Model of an ion on its second red and first blue sidebands: sixth level of a sector

A doublet (σz = ±1, σ₊ = σ₋† = |↑⟩⟨↓|) couples to an untruncated oscillator a. In units of a's quantum,
H = a†a + 0.25σz + 0.3(a²σ₊ + a†²σ₋) + 0.2(a†σ₊ + aσ₋).
Enclose the sixth-lowest eigenvalue E among the states that H connects to |0,↑⟩ (no quanta).

Bounds are rounded outwards (lower ones down, upper ones up). Gaps come from the printed numbers.

aσ₋ annihilates |0,↑⟩, and a†²σ₋ and a†σ₊ alternately generate |0,↑⟩, |2,↓⟩, |3,↑⟩, |5,↓⟩, |6,↑⟩, …. In this chain d(n) = ⟨n|H|n⟩ and β(n) = ⟨n−1|H|n⟩², counting sites from 0.
|3j,↑⟩: d(2j) = 3j + 0.25, β(2j) = 0.04(3j).
|3j+2,↓⟩: d(2j+1) = (3j+2) − 0.25 = 3j + 1.75, β(2j+1) = 0.09(3j+2)(3j+1).
Thus d = 0.25, 1.75, 3.25, 4.75, 6.25, 7.75, 9.25, 10.75, … and β = 0, 0.18, 0.12, 1.8, 0.24, 5.04, 0.36, 9.9, ….

For any weight q > 0, a link can lower the energy by at most qψ(n)² + (β/q)ψ(n−1)², by a completed square. So H ≥ diag R, with R(n) = d(n) − q(n) − β(n+1)/q(n+1) and q(0) = 0. For the tail, q(2j) = 0.125(3j) and q(2j+1) = 0.3(3j+2) give
R(2j) = 3j + 0.25 − 0.125(3j) − 0.3(3j+1) = 1.725j − 0.05,
R(2j+1) = 3j + 1.75 − 0.3(3j+2) − 0.32 = 2.1j + 0.83.
Beyond site 11, R(n) ≥ R(12) = 10.3 ≥ x = 6.695, so there the pivots of H − x, eliminated inwards by p(n) = d(n) − x − β(n+1)/p(n+1), are at least q(n). From q(12) = 2.25, rounding down:
p(11): 10.055 − 0.72/2.25 → 9.735
p(10): 8.555 − 24.48/9.735 → 6.04
p(9): 7.055 − 0.6/6.04 → 6.955
p(8): 5.555 − 16.38/6.955 → 3.199
p(7): 4.055 − 0.48/3.199 → 3.904
p(6): 2.555 − 9.9/3.904 → 0.019
p(5): 1.055 − 0.36/0.019 → −17.893
p(4): −0.445 + 5.04/17.893 → −0.164
p(3): −1.945 + 0.24/0.164 → −0.482
p(2): −3.445 + 1.8/0.482 → 0.289
p(1): −4.945 − 0.12/0.289 → −5.361
p(0): −6.445 + 0.18/5.361 → −6.412
With five negative pivots, Sylvester's law of inertia allows at most five levels below x, so E ≥ 6.695.

Cutting the chain after site 11 can only raise each level (Ritz). At x = 6.697, rounding up:
p(11): 10.053 → 10.053
p(10): 8.553 − 24.48/10.053 → 6.118
p(9): 7.053 − 0.6/6.118 → 6.955
p(8): 5.553 − 16.38/6.955 → 3.198
p(7): 4.053 − 0.48/3.198 → 3.903
p(6): 2.553 − 9.9/3.903 → 0.017
p(5): 1.053 − 0.36/0.017 → −20.123
p(4): −0.447 + 5.04/20.123 → −0.196
p(3): −1.947 + 0.24/0.196 → −0.722
p(2): −3.447 + 1.8/0.722 → −0.953
p(1): −4.947 + 0.12/0.953 → −4.821
p(0): −6.447 + 0.18/4.821 → −6.409
Six are negative, so E < 6.697.

Likewise, with more digits and enough sites to converge, for levels 1 to 7:
level | uncoupled | lower | upper
1 | 0.25 | 0.1353 | 0.1354
2 | 1.75 | 1.7378 | 1.7379
3 | 3.25 | 2.5583 | 2.5584
4 | 4.75 | 4.5028 | 4.5029
5 | 6.25 | 5.6330 | 5.6331
6 | 7.75 | 6.6956 | 6.6957
7 | 9.25 | 8.8106 | 8.8107
Levels 2 and 3 stay at least 0.820 apart.

Levels 5 to 7 have the mean spacing D ≈ 1.59. Each row is a separate certificate, whose pivots keep more digits than the worked ones.
last site kept | lower (pivots) | upper (chain cut there) | gap/D | time
5 | 5.12 (tail) | 9.39 | 2.7 | 4 ms
6 | 6.26 | 8.85 | 1.6 | 4 ms
8 | 6.645 | 6.720 | 0.047 | 4 ms
9 | 6.6942 | 6.6963 | 0.0013 | 4 ms
11 | 6.6956599 | 6.6956676 | 4.8e-6 | 4 ms
13 | 6.695665659 | 6.695665674 | 9.4e-9 | 4 ms
(tail): set by the least R further out.

The uncertified eigenvector's largest weights are 56.7% on |9,↑⟩, 36.8% on |11,↓⟩ and 3.6% on |6,↑⟩, with ⟨a†a⟩ ≈ 9.69 and ⟨σz⟩ ≈ 0.242.